Thermal correlation of the spin-½ transverse-field Ising model on the Lieb lattice with two types of bond at T = 4

The infinite Lieb lattice has sites A, B and C in each cell (x,y). With a bare letter meaning cell 0, the bonds of type 1 are the translates of A–B and A–C; those of type 2 are the translates of A–B(−1,0) and A–C(0,−1). Each site has Pauli matrices X, Y, Z, and H is the sum of XᵢXⱼ over bonds of type 1, −(1/2) XᵢXⱼ over bonds of type 2 and −3 Zᵢ over sites. Bound ⟨X₁X₂⟩, where spin 1 is on A and spin 2 is on B, in any equilibrium state at temperature T = 4 that has all of H's symmetries.

Bounds are rounded outwards (lower ones down, upper ones up), unless marked "about". Gaps come from the printed numbers.

In equilibrium no local operator a can lower the free energy, which gives the energy–entropy balance ⟨a†[H,a]⟩/T ≥ ⟨a†a⟩ ln(⟨a†a⟩/⟨aa†⟩). The right side is convex, and so at least its tangent (1 + t)⟨a†a⟩ − c⟨aa†⟩ whenever c ≥ eᵗ.

Number the nearby sites 3 = C, 4 = B(−1,0), 5 = C(0,−1), 6 = A(1,0). Then [H, X₁] = −6iY₁ and [H, Z₁] = −2iY₁X₂ − 2iY₁X₃ + iY₁X₄ + iY₁X₅, and so on. Symmetry, with complex conjugation, reduces the averages needed below to m₁ = ⟨X₁X₂⟩, m₂ = ⟨Z₂⟩, m₃ = ⟨Y₁Y₂⟩, m₄ = ⟨Z₁⟩, m₅ = ⟨Z₁Z₂⟩, m₆ = ⟨X₁X₄⟩, m₇ = ⟨X₁Z₂X₆⟩, m₈ = ⟨Z₁X₂X₆⟩, m₉ = ⟨X₁X₆⟩, m₁₀ = ⟨X₂X₃⟩, m₁₁ = ⟨X₂X₄⟩ and m₁₂ = ⟨X₂X₅⟩. Each inequality is scaled to whole numbers.

For a lower bound:
a = X₂ − X₁ − X₁Z₂ − iY₁Z₂ has ⟨a†a⟩ = 4 − 2m₁ + 2m₂ − 2m₃ − 2m₄ − 2m₅, ⟨aa†⟩ = 4 − 2m₁ + 2m₂ + 2m₃ + 2m₄ + 2m₅ and ⟨a†[H,a]⟩ = −12 + 2m₁ − 8m₂ + 6m₃ + 18m₄ + 12m₅ + 4m₆ + m₇ − 2m₈, and with t = −1/4, c = 11/14 gives −80 + 12m₁ − 54m₂ + 128m₃ + 212m₄ + 170m₅ + 28m₆ + 7m₇ − 14m₈ ≥ 0.
a = Z₂ − iX₁Y₂ + iY₁X₂ − Z₁ has ⟨a†a⟩ = 4 − 4m₁ − 4m₃ − 4m₅, ⟨aa†⟩ = 4 + 4m₁ + 4m₃ − 4m₅ and ⟨a†[H,a]⟩ = 8 − 12m₁ − 8m₃ − 8m₅ + 6m₆ − 2m₉ + 4m₁₀ − 2m₁₁ − 2m₁₂, and with t = 3/2, c = 9/2 gives 20 + 50m₁ + 52m₃ − 20m₅ + 3m₆ − m₉ + 2m₁₀ − m₁₁ − m₁₂ ≥ 0.
Stationarity, ⟨[H, X₁Y₂]⟩ = 0, gives 6m₁ + 2m₂ − 6m₃ − m₇ = 0.
Added with weights 1, 9, 99, these make 100 + 1056m₁ + 144m₂ + 2m₃ + 212m₄ − 10m₅ + 55m₆ − 92m₇ − 14m₈ − 9m₉ + 18m₁₀ − 9m₁₁ − 9m₁₂ ≥ 0. As no m exceeds 1 in size, m₁ ≥ −337/528, about −0.638.

For an upper bound:
a = Z₂ + iX₁Y₂ − iY₁X₂ has ⟨a†a⟩ = 3 + 2m₁ + 2m₃ − 2m₅, ⟨aa†⟩ = 3 − 2m₁ − 2m₃ − 2m₅ and ⟨a†[H,a]⟩ = −4 − 8m₁ − 4m₃ + 4m₅ + 4m₆ + 2m₉, and with t = 1/8, c = 17/15 gives −117 − 782m₁ − 662m₃ + 118m₅ + 120m₆ + 60m₉ ≥ 0.
a = X₂ + iY₂ has ⟨a†a⟩ = 2 − 2m₂, ⟨aa†⟩ = 2 + 2m₂ and ⟨a†[H,a]⟩ = −12 − 2m₁ + 12m₂ + m₆, and with t = −1, c = 3/8 gives −9 − 2m₁ + 15m₂ + m₆ ≥ 0.
The positive operator (1 − Z₂)(1 + X₁X₆) gives 1 − m₂ − m₇ + m₉ ≥ 0.
The positive operator (1 − X₂X₆)(1 − X₁X₆) gives 1 + m₁ − m₆ − m₉ ≥ 0.
Stationarity, ⟨[H, X₁Y₂]⟩ = 0, gives −6m₁ − 2m₂ + 6m₃ + m₇ = 0.
Added with weights 1, 20, 79, 138, 109, these make −80 − 1338m₁ + 3m₂ − 8m₃ + 118m₅ + 2m₆ + 30m₇ + m₉ ≥ 0. As no m exceeds 1 in size, m₁ ≤ 41/669, about 0.061.

Imposing this for every a on k connected sites, at 12 equally spaced t up to ±2.2, with stationarity and positive density matrices on k + 1 sites, is a semidefinite program. Gaps are relative to the size of the last interval's midpoint, −0.183.
k | shapes of k sites | unknown averages | m₁ ≥ | m₁ ≤ | gap | time
1 | 2 | 8 | −0.894 | 0.393 | 703% | 0.3 s
2 | 2 | 54 | −0.259 | −0.135 | 68% | 0.3 s
3 | 5 | 338 | −0.209 | −0.157 | 28% | 8 s

At k = 3, the range is [−0.777, 0.777] without the balance inequalities, [−0.310, −0.153] with only the negative t, [−0.214, −0.124] with only the positive t, and [−0.212, −0.153] with four t up to ±1.8. Leaving out stationarity gives [−0.264, −0.108]. At other temperatures, with the t spaced to suit, it is [−0.064, −0.059] at T = 16, [−0.123, −0.106] at T = 8, [−0.250, −0.169] at T = 2 and [−0.220, −0.159] at T = 1.